Inner projections for two particles on a 3-sphere, with dipolar repulsion

Two spin-½ fermions on the surface of a 3-sphere in ℝ⁴ have H = −½(∇₁² + ∇₂²) + V, with V = 3/r³ along the chord r, for unit radius. E is the lowest level of symmetry ¹D°, whose states are functions of r times (x₁y₂ − x₂y₁)(z₁ − z₂) + (x₁z₂ − x₂z₁)(y₁ − y₂).

Bounds are rounded outwards (lower ones down, upper ones up). Gaps come from the printed numbers.

Write the state as f(r) times the free state with orbital momenta 1 and 2. On f, H = 11/2 + K + V, and means ⟨…⟩ have the weight r⁶(4 − r²)^(3/2) on [0, 2]. Here Krᵏ = ¼k(k + 10) rᵏ − k(k + 5) rᵏ⁻², so Kr = −6/r + (11/4)r and Kr² = −14 + 6r². Its levels are 0, 6, 14, … ⟨Krᵏ⟩ = 0 and ⟨r⟩ = μ = (16384/3465)/π ≈ 1.505105 give ⟨r⁻¹⟩ = (11/24)μ, ⟨r²⟩ = 7/3, ⟨r³⟩ = (32/13)μ, ⟨r⁴⟩ = 6, ⟨r⁵⟩ = (256/39)μ, ⟨r⁶⟩ = 33/2 and ⟨r⁷⟩ = (4096/221)μ.

Schwarz's inequality gives V ≥ |g⟩⟨g|/⟨g²/V⟩ for any g. Choosing g = (K − ε)f makes this weaker repulsion solvable: it lifts as many of K's levels above ε as the quadratic form G = ⟨fg⟩ + ⟨g²/V⟩ has negative directions. Try f = 1, with Kf = 0 and 1/V = r³/3:
⟨r³f²⟩ = ⟨r³⟩ = (32/13)μ.
So G ≈ 1.2350ε² − ε, negative from 0 to 0.810. Hence E − 11/2 ≥ 0.809.

At ε = 1.039, one level must be lifted:
f = 1 + 7.9r − 1.3r²
g = −47.4/r + 17.161 + 13.5169r − 6.4493r²
⟨fg⟩ ≈ ⟨−47.4/r − 357.299 + 210.7088r + 78.02491r² − 68.52144r³ + 8.38409r⁴⟩ ≈ −94.3592
⟨g²/V⟩ ≈ ⟨748.92r − 542.2876r² − 328.9674r³ + 358.44023r⁴ − 12.882096r⁵ − 58.116362r⁶ + 13.86449r⁷⟩ ≈ 94.2906.
G ≈ −0.0686 < 0, so E − 11/2 ≥ 1.039. Bazley's projection on 1, 2, 4, 8 and 16 of K's eigenfunctions gives 0.809, 0.986, 1.0358, 1.04109 and 1.04126004.

Building f from the first n of 1, r, r², …, with Rayleigh–Ritz in the same, encloses E − 11/2. Gaps are relative to V's shift of this level, about 1.04.
n | lower | upper | gap | time
2 | 1.024 | 1.046 | 2.1% | 10 ms
3 | 1.0397 | 1.0416 | 0.18% | 10 ms
4 | 1.04113 | 1.04128 | 0.014% | 10 ms
6 | 1.0412591 | 1.0412625 | 0.00033% | 30 ms
8 | 1.0412598 | 1.0412611 | 0.00013% | 40 ms
12 | 1.0412606375 | 1.0412606466 | 8.8×10⁻⁷% | 70 ms
So 6.5412606375 ≤ E ≤ 6.5412606466.